Bounds from closed walks for the attractive Hubbard model on a chain with hexagons and five sites per cell at n = 1

Spin-½ electrons move on an infinite one-dimensional lattice with sites A, B, C, D and E in each cell. Each cell's bonds, with the far end's cell offset in brackets, are of three types:
  α: A–C, B–D
  β: A–E, B–E
  γ: A–A(1), B–B(1)
Coordination numbers are 4 for A and B, 1 for C and D, and 2 for E.

  H = −Σ_bonds t T_ij + Σ_sites U d_i,

with T_ij = Σ_σ (c†_iσ c_jσ + h.c.), n_i = n_i↑ + n_i↓ and d_i = n_i↑ n_i↓. Here t = 1 and U = −4. There is n = 1 electron per site, and e is the ground-state energy per site. What do closed walks prove about e and ⟨d⟩?

Bounds are rounded outwards (lower ones down, upper ones up). Gaps come from the printed bounds, as does the percentage after “at least”, which is rounded down.

The Langer–Mattis bound. The lattice is bipartite, so averaging over particle–hole conjugation makes every ⟨n_iσ⟩ = ½. Then b_iσ = (2n_i,−σ − 1)c_iσ has {b, b†} = 1 and ⟨{c, b†}⟩ = 0, so c and b obey Pauli's principle as two orbitals would. Since d = (c†b + b†c)/4 + n_σ/2, H is quadratic in them apart from U/4 per site, and a level ε of the hopping matrix gives the block [[ε, −0.5], [−0.5, 0]] for each spin. Filling the negative levels gives
  e ≥ −1 − avg √(ε² + 1),
where avg is the mean over that matrix's spectrum. The Fermi sea in a staggered potential ±Δ, averaged over its sign, has ⟨d_i⟩ = ¼ + m_i², m_i being its staggered shift of ⟨n_i↑⟩. With |U|m² ≥ 2Δm − Δ²/|U|,
  e ≤ −1 + Δ²/4 − avg √(ε² + Δ²).

At wave number k the levels solve ε⁵ + (4 cos k)ε⁴ − (2 − 2 cos 2k)ε³ − (8 cos k)ε² + 3ε = 0. Let w count the walks of j steps to each site. Then Σw², averaged over the start, is M_2j = avg ε^2j.
  From A (and likewise B), by j:
    1: 1 on A(−1), C, E, A(1). Σw² = 4.
    2: 4 on A; 1 on A(−2), C(−1), E(−1), B, C(1), E(1), A(2). Σw² = 23.
    3: 7 on A(−1), A(1); 5 on E; 4 on C; 2 on B(−1), B(1); 1 on A(−3), C(−2), E(−2), D, C(2), E(2), A(3). Σw² = 154.
    4: 23 on A; 10 on A(−2), B, A(2); 9 on E(−1), E(1); 7 on C(−1), C(1); 3 on B(−2), B(2); 2 on D(−1), D(1); 1 on A(−4), C(−3), E(−3), C(3), E(3), A(4). Σw² = 1121.
    5: 49 on A(−1), A(1); 33 on E; 24 on B(−1), B(1); 23 on C; 13 on 4 sites; 10 on 3 sites; 4 on B(−3), B(3); 3 on D(−2), D(2); 1 on 6 sites. Σw² = 8604.
  From C (and likewise D), by j:
    1: 1 on A. Σw² = 1.
    2: 1 on A(−1), C, E, A(1). Σw² = 4.
    3: 4 on A; 1 on A(−2), C(−1), E(−1), B, C(1), E(1), A(2). Σw² = 23.
    4: 7 on A(−1), A(1); 5 on E; 4 on C; 2 on B(−1), B(1); 1 on A(−3), C(−2), E(−2), D, C(2), E(2), A(3). Σw² = 154.
    5: 23 on A; 10 on A(−2), B, A(2); 9 on E(−1), E(1); 7 on C(−1), C(1); 3 on B(−2), B(2); 2 on D(−1), D(1); 1 on A(−4), C(−3), E(−3), C(3), E(3), A(4). Σw² = 1121.
    6: 49 on A(−1), A(1); 33 on E; 24 on B(−1), B(1); 23 on C; 13 on 4 sites; 10 on 3 sites; 4 on B(−3), B(3); 3 on D(−2), D(2); 1 on 6 sites. Σw² = 8604.
  From E, by j:
    1: 1 on A, B. Σw² = 2.
    2: 2 on E; 1 on A(−1), B(−1), C, D, A(1), B(1). Σw² = 10.
    3: 5 on A, B; 2 on E(−1), E(1); 1 on A(−2), B(−2), C(−1), D(−1), C(1), D(1), A(2), B(2). Σw² = 66.
    4: 10 on E; 9 on A(−1), B(−1), A(1), B(1); 5 on C, D; 2 on E(−2), E(2); 1 on A(−3), B(−3), C(−2), D(−2), C(2), D(2), A(3), B(3). Σw² = 490.
    5: 33 on A, B; 18 on E(−1), E(1); 13 on A(−2), B(−2), A(2), B(2); 9 on C(−1), D(−1), C(1), D(1); 2 on E(−3), E(3); 1 on A(−4), B(−4), C(−3), D(−3), C(3), D(3), A(4), B(4). Σw² = 3842.
Carried on to j = 6, this gives M_2 = (2 × 4 + 2 × 1 + 2)/5 = 2.4, M_4 = (2 × 23 + 2 × 4 + 10)/5 = 12.8, M_6 = (2 × 154 + 2 × 23 + 66)/5 = 84, M_8 = (2 × 1121 + 2 × 154 + 490)/5 = 608, M_10 = 4658.4 and M_12 = 37030.4.

In x = ε², the square root has negative even derivatives and positive odd ones. So Gauss's quadrature overestimates its mean, and Radau's, with an extra node at x = 0, underestimates it.
  One Gauss node, at M_2: e ≥ −1 − √(2.4 + 1) ≥ −2.8440.
  One Radau node, at M_4/M_2 = 16/3 with weight M_2²/M_4 = 0.45, and Δ = 1.6: −1 + 0.64 − (0.55) × 1.6 − (0.45)√(16/3 + 2.56) gives e ≤ −2.5042.
More nodes are zeros of the orthogonal polynomials P_(j+1) = εP_j − a_j P_(j−1), with a_j = 2.4, 44/15, 295/132, 6753/2596, 296208/132809, 92748/38267. Each sum is of weight × square root, and its bound is certified from unrounded values.
  Gauss, to M_6: 44x² − 333x + 236 = 0 at 0.791482 and 6.776700; 0.731252 × 1.338463 + 0.268748 × 2.788674 ≈ 1.728204, so e ≥ −2.7283.
  Radau, to M_8, Δ = 1.6: 59x² − 600x + 1135 = 0 at 2.51232 and 7.65717; 0.39665 × 1.60000 + 0.43149 × 2.25218 + 0.17186 × 3.19643 ≈ 2.15577, so e ≤ −2.5157.
  Gauss, to M_10: 2251x³ − 27912x² + 81299x − 26928 = 0 at 0.37904, 3.87396 and 8.14682; 0.57134 × 1.17433 + 0.30630 × 2.20770 + 0.12236 × 3.02437 ≈ 1.71722, so e ≥ −2.7173.
  Radau, to M_12, Δ = 1.6: 17x³ − 252x² + 1033x − 996 = 0 at 1.393168, 4.971708 and 8.458653; 0.315663 × 1.600000 + 0.369648 × 1.988258 + 0.222782 × 2.744396 + 0.091907 × 3.319436 ≈ 2.156498, so e ≤ −2.5164.
Walks of 16 steps give −2.7155 ≤ e ≤ −2.5165, and of 24 or 32 steps give −2.7152 ≤ e ≤ −2.5165, in <0.1 s. By Radau's rule the lower formula is at most −2.7151.

Anderson's bound instead spreads one cell of H − μN over equivalent terms of an operator h on the sites A0 A1 B1 C1 E1 A2, numbered from 1, and takes its lowest level over all particle numbers. Sites are named by position, so B1 is site B of cell 1. The best weights, at μ = −2, round to
  h = −2 T_24 − 1.73 T_25 − 0.27 T_35 − 2(T_12 + T_26)/2 − 8.19 d_2 + 0.19 d_3 − 8 d_4 − 4 d_5 + 4.09 n_2 − 0.09 n_3 + 4 n_4 + 2 n_5.
With 0, 1, 2, … electrons the lowest levels are about 0.00, −0.71, −3.16, −3.296, −3.323, −3.323, −3.323, −3.323, −3.323, −3.293, −3.15, −0.71, 0.00. The proved minimum gives e ≥ [−3.3232 − 2 × 5]/5 ≥ −2.6647. A separate certificate, not shown, has less rounded coefficients, and its own minimum over all particle numbers gives −2.6646.
Below, U varies, and the best bounds' gap is relative to U/2 minus the upper bound.
U | Langer–Mattis | cluster | upper bound | gap
−1 | −1.5578 | −1.5717 | −1.4989 | 5.9%
−2 | −1.9168 | −1.9097 | −1.7916 | 15%
−4 | −2.7152 | −2.6646 | −2.5165 | 29%
−8 | −4.4815 | −4.3929 | −4.2872 | 37%
−16 | −8.2791 | −8.2007 | −8.1481 | 36%
The cluster is better at U = −2, −4, −8 and −16. At large |U| the two formulas tend to U/2 − 4.8/|U| and U/2 − 2.4/|U|.

At U = −4, a matrix-product state of bond dimension 100 improves the upper bound to −2.6002, so at least 42% of the gap between the two 32-step bounds lies on the upper side. Thus −2.6646 ≤ e ≤ −2.6002. The lower bound comes from the separate certificate for the cluster. Since e is concave in U with slope ⟨d⟩, the chord to U = −1 gives ⟨d⟩ ≥ (−1.5578 + 2.6002)/3 ≥ 0.347, and that to U = −8 gives ⟨d⟩ ≤ (−2.6002 + 4.3929)/4 ≤ 0.449. Uncertified, the lower formula's slope is 0.418, and the best trial state has 0.403.